The Hartree–Fock weight in the anthraquinone radical anion, from energy moments

The anthraquinone radical anion, C₁₄H₈O₂⁻, has the SMILES O=C1c2ccccc2C(=O)c2ccccc12 when neutral, whose order numbers its heavy atoms. It is held planar, with these (y, z) in Å and their images under y → −y and z → −z: O1 (−2.75, 0), C2 (−1.49, 0), C3 (−0.71, −1.24), C4 (−1.40, −2.48), C5 (−0.71, −3.68). Hydrogens lie on the outer bisectors, with C–H = 1.09 Å. Ĥ is the Coulomb Hamiltonian of 9 of its 17 valence π electrons (100 electrons in all are frozen) in 9 orbitals: π₅² π₆² π₇² π₈² π₉¹ of Hartree–Fock (ROHF) in 6-31G, and the lowest 4 of the 7 virtual π combinations closest to the STO-3G space. Its rounded integrals define a finite-basis problem, not the continuum one. Energies are in mEh, with totals counted from E(ROHF) = −684.320 Eh. The spin-averaged Fock levels are π₅ −214 (17% each on O1 and O10), π₆ −210, π₇ −205, π₈ −196, π₉ 69 (15% each on O1 and O10), π₁₀ 306, π₁₁ 336, π₁₂ 367 and π₁₃ 456. Percentages are uncertified weights of orbitals on atoms and, below, of vectors in excitations i → a of the ROHF determinant (only the largest are listed).

ψ is the lowest of 2220 ²B₁g states (in D₂h), with energy E₀. Bound w = |⟨Φ|ψ⟩|², for the ROHF determinant Φ, from its Lanczos coefficients a_k (diagonal) and b_k, which encode its energy moments, and a sharp floor under the second level. Bounds are rounded outwards. Widths are taken from the printed bounds; other table entries, intermediate steps and diagnostics use unrounded values.

As exceptions, (V/D)², the share of the variance and the share of the slack come from the printed numbers.

The second ²B₁g level (75% π₇ → π₉), rounded down, is β = 140. A verified Cholesky factorization of Ĥ − β plus a rank-one term proves that only ψ lies below it (this step needs the whole matrix, and is not timed below). So w is Φ's whole weight below 140. These are the heaviest excitations in ψ, each with the norm V and mean energy D of its part of ĤΦ, and the first-order weight (V/D)² (all uncertified):
excitation | coupling V | energy D | (V/D)² | weight in ψ
π₆ π₇ → π₁₀ π₁₂ | 65 | 933 | 0.0049 | 0.0093
π₅ → π₁₀ | 44 | 421 | 0.011 | 0.0088
π₆ π₈ → π₁₁ π₁₂ | 57 | 818 | 0.0049 | 0.0047
π₈² → π₁₁² | 45 | 701 | 0.0041 | 0.0040
π₅ π₈ → π₉ π₁₁ | 36 | 607 | 0.0035 | 0.0034

Their V² make up 32% of the variance, b₁² = 198.39². With a₁ = 0, Cantelli's inequality gives w ≥ 140²/(140² + 198.39²) ≈ 0.332. Next, a₂ = 765.43, so the Ritz values are 382.715 ∓ √(382.715² + 198.39²) = −48.36 and 813.79. As E₀ is below the first, averaging (Ĥ − 813.79)² in Φ gives w ≤ (198.39² + 813.79²)/862.15² ≈ 0.944 (Gauss). For the other side, the pivots of the Lanczos matrix minus β start from d₁ = −140, with d₂ = 765.43 − 140 + 198.39²/140 = 906.6. Closing the chain with a* = β + b₂²/d₂ = 140 + 313.54²/906.6 = 248.4 makes β an eigenvalue, with the levels −73.7, 140 and 947.6 (Gauss–Radau) and the lowest eigenvector (1, −0.3715, 0.3616). No spectrum with these moments has less weight below β (Chebyshev–Markov–Stieltjes), so w ≥ 1/(1 + 0.3715² + 0.3616²) ≈ 0.788.

Repeating this for 9 steps (27 ms to find a_k and b_k), the lowest levels also enclose E₀ (Lehmann, Ritz). The last column uses the uncertified w = 0.92315:
k | a_k | b_k | d_k | a* | E₀ ≥ | E₀ ≤ | w ≥ | w ≤ | width/(1 − w)
1 | 0 | 198 | −140 | −141 | −281.2 | 0 | 0.332 | 1 | 8.7
2 | 765 | 314 | 907 | 248 | −73.8 | −48.3 | 0.788 | 0.944 | 2.0
3 | 1226 | 508 | 978 | 404 | −57.3 | −53.0 | 0.894 | 0.930 | 0.47
4 | 1366 | 621 | 962 | 540 | −54.93 | −53.92 | 0.915 | 0.926 | 0.14
5 | 1660 | 682 | 1120 | 556 | −54.37 | −54.12 | 0.9212 | 0.9241 | 0.038
6 | 1609 | 857 | 1054 | 837 | −54.255 | −54.173 | 0.9225 | 0.9237 | 0.016
7 | 1724 | 876 | 886 | 1005 | −54.229 | −54.195 | 0.92289 | 0.92339 | 0.0065
8 | 2017 | 929 | 1012 | 993 | −54.219 | −54.205 | 0.92304 | 0.92327 | 0.0030
9 | 2094 | 973 | 1101 | 1000 | −54.2144 | −54.2092 | 0.923110 | 0.923210 | 0.0013

At k = 3, 81% of the slack is in the lower bound, whose spectrum puts 0.047 at 140. The true second level has 0.00055, and the heaviest excited levels have 0.0046 at 468 (19% π₈ π₉ → π₁₀ π₁₁), 0.0056 at 475 (15% π₅ π₇ → π₉ π₁₀) and 0.0081 at 576 (20% π₅ π₆ → π₁₀ π₁₁), uncertified. Lowering β to 43 or −15 would leave w ≥ 0.822 or 0.535. Knowing E₀ = −54.21 would give Eckart's w ≥ 140/194.21 ≈ 0.720, and Gordon's w ≤ 1/(1 + (54.21/198.39)²) ≈ 0.931, and then [0.903, 0.925] at k = 2, [0.9196, 0.9237] at k = 3 and [0.92237, 0.92335] at k = 4.